Magnetization steps of spins 1 on a strip of 6 edge-sharing triangles

All 8 sites have spin s = 1. H = Σ J Sᵢ·Sⱼ over 13 bonds:
J = 2 on 1–2, 1–3, 2–3, 2–4, 3–4, 4–5, 5–6, 5–7, 6–7, 6–8, 7–8
J = 1 on 3–5, 4–6
Bound the lowest energy E(S) of each total spin. With M the total Sᶻ, which M are provably the ground state's in H − hM?

Bounds on E(S) are rounded outwards (lower ones down, upper ones up), and the largest ε is rounded up. Gaps, steps and percentages come from the printed numbers.

The polarized state has E(8) = 11×2 + 2×1 = 24. A magnon Σ uᵢS⁻ᵢ lowers this by ε if εuᵢ = Σⱼ J sⱼ(uᵢ − uⱼ). Here Σⱼ J sⱼ is 4 on {1,8}, 6 on {2,7} and 7 on {3,4,5,6}, which leads to ε(ε − 8)(ε² − 14ε + 42)(ε⁴ − 26ε³ + 230ε² − 760ε + 592) = 0. The largest ε is the top root of ε⁴ − 26ε³ + 230ε² − 760ε + 592, just under 10.1646. With each spin split into 2s spins 1/2, magnons are bosons whose hard cores and SᶻSᶻ repulsion (J > 0) only raise the energy, so E(8 − k) ≥ 24 − 10.1646k, and ε is the saturation field.

For S = 6, split H − 9M into solvable pieces, whose minima add up to a lower bound. S(A) sums the spins on the sites A, and a ⊗ b → c gives the sizes of two spins and of their sum. M′ is a piece's own M:
  0.5 S₁·S₂ − M′ is least at 1 ⊗ 1 → 1: 0.5×(−1) − 1×1 = −1.5; likewise S₇·S₈
  0.5 S₁·S₃ − M′ is least at 1 ⊗ 1 → 1: 0.5×(−1) − 1×1 = −1.5; likewise S₆·S₈
  S₂·S₄ − 2M′ is least at 1 ⊗ 1 → 1: −1 − 2×1 = −3; likewise S₅·S₇
  0.25 S₂·S(1,4) − 0.75M′ is least at 1 ⊗ 2 → 2: 0.25×(−1) − 0.75×2 = −1.75; likewise S₇·S(5,8)
  0.25 S₃·S(1,4) − 0.75M′ is least at 1 ⊗ 2 → 2: 0.25×(−1) − 0.75×2 = −1.75; likewise S₆·S(5,8)
  0.625 S(1,2,3)² − 3.75M′ is least at spin 2: 0.625×6 − 3.75×2 = −3.75; likewise S(6,7,8)²
  0.375 S(2,3,4)² − 1.5M′ is least at spin 1: 0.375×2 − 1.5×1 = −0.75; likewise S(5,6,7)²
  0.5 S(3,4,5)² − 2M′ is least at spin 1: 0.5×2 − 2×1 = −1; likewise S(4,5,6)²
Bonds in several pieces get their full J: 1.25 + 0.5 + 0.25 = 2 on 1–2, 1–3; 1.25 + 0.75 = 2 on 2–3; 1 + 0.75 + 0.25 = 2 on 2–4, 3–4; 2×1 = 2 on 4–5 (and bonds equivalent by symmetry). The pieces' fields total 3.75 + 2×1 + 2×0.75 = 7.25 on 1, 8; 3.75 + 2 + 1.5 + 1 + 0.75 = 9 on 2, 3, 6, 7; 3×2 + 1.5 + 2×0.75 = 9 on 4, 5. The field missing on single spins costs at most 2×1.75×1 = 3.5. Subtract the squares' s(s+1) terms, 18. The sum is −2×1.5 − 2×1.5 − 2×3 − 2×1.75 − 2×1.75 − 2×3.75 − 2×0.75 − 2×1 − 3.5 − 18 = −51.5, so at M = S, E(S) ≥ −51.5 + 9S.

A moment bound minimizes ⟨H⟩ requiring only ⟨O†O⟩ ≥ 0 for spin polynomials O of a given degree (at degree 3, scalars and vectors on connected sites), and that S² acts as S(S+1) in the moments used. From degree 2 it also uses two facts about a sector's lowest state: ⟨[H, Sᵢ·Sⱼ×Sₖ]⟩ = 0, and ⟨[O, [H, O]]⟩ ≥ 0 for O = Σ c Sᵢ·Sⱼ. At S = 6 the sizes are 16 (<0.1 s), 230 (0.2 s) and 1037 (0.9 s) moments. Certified bounds on E(S), with the pieces retuned for each S:
S | multiplets | magnons ≥ | pieces ≥ | degree 1 ≥ | degree 2 ≥ | degree 3 ≥ | trial ≤
7 | 7 | 13.835 | 13.000 | 5.024 | 13.645 | 13.835 | 13.836
6 | 28 | 3.670 | 2.500 | −3.000 | 4.965 | 5.261 | 5.311
5 | 76 | −6.494 | −6.000 | −9.834 | −2.326 | −1.991 | −1.815
4 | 154 | −16.659 | −14.000 | −15.496 | −8.385 | −8.042 | −7.837
3 | 238 | −26.823 | −19.000 | −20.006 | −13.256 | −12.933 | −12.655
2 | 280 | −36.988 | −24.000 | −23.376 | −16.940 | −16.653 | −16.438
1 | 232 | −47.153 | −26.625 | −25.561 | −19.403 | −19.163 | −19.002
0 | 91 | −57.317 | −28.000 | −26.390 | −20.583 | −20.354 | −20.348

Relative to the spectrum's width, about 24 + 20.348 = 44.348, the worst gaps to the trial energies are 83% for magnons (at S = 0), 17% for pieces (at S = 0), 20% for degree 1 (at S = 7), 1.4% for degree 2 (at S = 3) and 0.63% for degree 3 (at S = 3).

M = S is lowest wherever its trial energy − hS is below the lower bound − hS′ of every other spin S′. That proves these steps below saturation:
  M = 0 between h = 0 and −19.163 + 20.348 = 1.185
  M = 1 between h = −19.002 + 20.354 = 1.352 and −16.653 + 19.002 = 2.349
  M = 2 between h = −16.438 + 19.163 = 2.725 and −12.933 + 16.438 = 3.505
  M = 3 between h = −12.655 + 16.653 = 3.998 and −8.042 + 12.655 = 4.613
  M = 4 between h = −7.837 + 12.933 = 5.096 and −1.991 + 7.837 = 5.846
  M = 5 between h = −1.815 + 8.042 = 6.227 and 5.261 + 1.815 = 7.076
  M = 6 between h = 5.311 + 1.991 = 7.302 and 13.835 − 5.311 = 8.524
  M = 7 between h = 13.836 − 5.261 = 8.575 and 24 − 13.836 = 10.164
The widest of these, at 7/8 of the full M, spans 16% of the saturation field.